Forces and potentials from energy bounds for ³B₂u and ¹B₂u in He₄H₂⁸⁺ (regular hexagon, R = 1.25 bohr)

Two electrons move in the continuum around fixed nuclei: He(1), He(2), H(1), He(3), He(4) and H(2) go round a regular hexagon of side R, where R = 1.25. In atomic units Ĥ = h₁ + h₂ + 1/r₁₂, with h = −∇²/2 − 2/r_He(1) − 2/r_He(2) − 1/r_H(1) − 2/r_He(3) − 2/r_He(4) − 1/r_H(2). Energies omit the nuclear repulsion, 4·2/1.25 + 2·4/1.25 + 4·2/2.165 + 2·4/2.165 + 1/2.5 + 2·4/2.5 ≈ 23.790. The point group is D2h, with He(1) at (−0.63, −1.08, 0) and H(1) at (1.25, 0, 0) and the others placed by symmetry. In each of the sectors ³B₂u (transforming like y) and ¹B₂u, the levels are E₀ ≤ E₁ ≤ …, with each multiplet counted once. What does an enclosure of E₀ prove about the exact state?

Bounds are rounded outwards (lower ones and ρ down, upper ones up), and the factor 2λ + 2c − s is rounded up. Relative widths come from the printed numbers.

Certified lower bounds on the levels of h include −7.292 (1ag), −6.834 (1b₂u), −6.158 (1b₃u), −5.603 (1b₁g) and −4.986 (2ag). Their sums bound the levels of Ĥ, as the repulsion is positive. Bazley's projection, 1/r₁₂ ≥ (Q r₁₂ Q)⁻¹ with Q spanned by the pairs of 24 orbitals, restores part of it:

sector | some low configurations without repulsion | Bazley's E₀ ≥ | Bazley's E₁ ≥
³B₂u | 1ag 1b₂u −14.126, 1b₂u 2ag −11.820, 1b₃u 1b₁g −11.761 | −13.625 | −11.321
¹B₂u | 1ag 1b₂u −14.126, 1b₂u 2ag −11.820, 1b₃u 1b₁g −11.761 | −13.165 | −11.123

A normalized ψ of K correlated Gaussians has λ = ⟨Ĥ⟩ and r = (Ĥ − λ)ψ. Even with half its kinetic energy, h is certified to stay above −10.6. So with T the electrons' kinetic energy and any s > 0, Ĥ + c ≥ (T + s)/2 for c = 21.2 + s/2. Given ρ ≤ E₁ and μ ≥ ⟨r|(Ĥ + c)⁻¹|r⟩, the weighted Temple inequality bounds λ − E₀ by ε = μ(ρ + c)/(ρ − λ). Where Bazley's bound on E₀ is closer, ε is the distance to that. The part χ of ψ orthogonal to the exact state lies above ρ and has ⟨χ|Ĥ − E₀|χ⟩ ≤ ε, so ‖χ‖² ≤ b = ε/(ρ − λ) and ⟨χ|T|χ⟩ ≤ τ = 2ε + (2λ + 2c − s)b. By hydrogen's inequality ⟨χ|1/r|χ⟩ ≤ ‖χ‖‖∇χ‖, its 1/r₁₂ is at most √(bτ), and its Σ1/r over both electrons twice that. For an operator A ≥ 0, √⟨A⟩ obeys the triangle inequality, so the exact mean lies between the two values (√⟨ψ|A|ψ⟩ ± √⟨χ|A|χ⟩)², once the larger is divided by 1 − b. Each step is rounded outwards, with μ covering the rounding of λ, and each ± has one more unit in its last digit for the rounding of the root before it.

³B₂u has ρ = −11.321, s = 5 and c = 23.7. Some smaller bases give:

K | λ | μ | ε | b | τ | √(T in ψ) ± √τ | exact T
32 | −13.61580 | 0.00159 | 0.00858 | 0.00374 | 0.0739 | 2.052 ± 0.273 | [3.1, 5.5]
64 | −13.61640 | 0.000205 | 0.00111 | 0.000484 | 0.00957 | 2.0523 ± 0.0980 | [3.81, 4.63]
128 | −13.616474 | 3.22×10⁻⁵ | 0.000174 | 7.59×10⁻⁵ | 0.00150 | 2.0523 ± 0.0389 | [4.05, 4.38]

At K = 256 (160 s), λ = −13.6164847 and μ = 4.10×10⁻⁶. Rounding up, ε = 0.0000222, b = 0.0000222/2.2954847 = 9.68×10⁻⁶, τ = 2·0.0000222 + 15.17·9.68×10⁻⁶ = 0.000192 and √(bτ) = 4.32×10⁻⁵.

A | mean in ψ | its root ± √(bound in χ) | exact mean | relative width
T | 4.21207 | 2.0523 ± 0.0140 | [4.15, 4.27] | 2.8%
1/r₁₂ | 0.497446 | 0.70530 ± 0.00659 | [0.488, 0.507] | 3.8%
Σ1/r_He(1) | 1.958118 | 1.39933 ± 0.00931 | [1.932, 1.985] | 2.7%
Σ1/r_H(1) | 1.330529 | 1.15349 ± 0.00931 | [1.309, 1.353] | 3.3%

¹B₂u has ρ = −11.123, s = 5 and c = 23.7. Some smaller bases give:

K | λ | μ | ε | b | τ | √(T in ψ) ± √τ | exact T
32 | −13.0798 | 0.00272 | 0.0175 | 0.00895 | 0.181 | 1.969 ± 0.427 | [2.3, 5.8]
64 | −13.08089 | 0.000449 | 0.00289 | 0.00148 | 0.0299 | 1.970 ± 0.174 | [3.2, 4.7]
128 | −13.081048 | 6.32×10⁻⁵ | 0.000406 | 0.000208 | 0.00419 | 1.9699 ± 0.0649 | [3.62, 4.15]

At K = 256 (120 s), λ = −13.0810699 and μ = 7.77×10⁻⁶. Rounding up, ε = 0.0000500, b = 0.0000500/1.9580699 = 2.56×10⁻⁵, τ = 2·0.0000500 + 16.24·2.56×10⁻⁵ = 0.000516 and √(bτ) = 0.000115.

A | mean in ψ | its root ± √(bound in χ) | exact mean | relative width
T | 3.88070 | 1.9699 ± 0.0229 | [3.79, 3.98] | 4.9%
1/r₁₂ | 0.95012 | 0.9747 ± 0.0109 | [0.928, 0.972] | 4.6%
Σ1/r_He(1) | 1.89545 | 1.3768 ± 0.0153 | [1.853, 1.938] | 4.5%
Σ1/r_H(1) | 1.37416 | 1.1722 ± 0.0153 | [1.338, 1.411] | 5.3%

The total energy E is E₀ ∈ [λ − ε, λ] plus the centres' own [23.7900, 23.7901]. The virial theorem gives the force on a uniform stretch, −R dE/dR = E + ⟨T⟩:

state | E | E + ⟨T⟩ | dE/dR | the frame tends to
³B₂u | [10.1734, 10.1737] | [14.3234, 14.4437] | [−11.555, −11.458] | expand
¹B₂u | [10.7088, 10.7091] | [14.4988, 14.6891] | [−11.76, −11.59] | expand

The exact means are ordered (with overlapping ones in braces) as follows.
T: ¹B₂u < ³B₂u
1/r₁₂: ³B₂u < ¹B₂u
Σ1/r_He(1): {¹B₂u, ³B₂u}
Σ1/r_H(1): {³B₂u, ¹B₂u}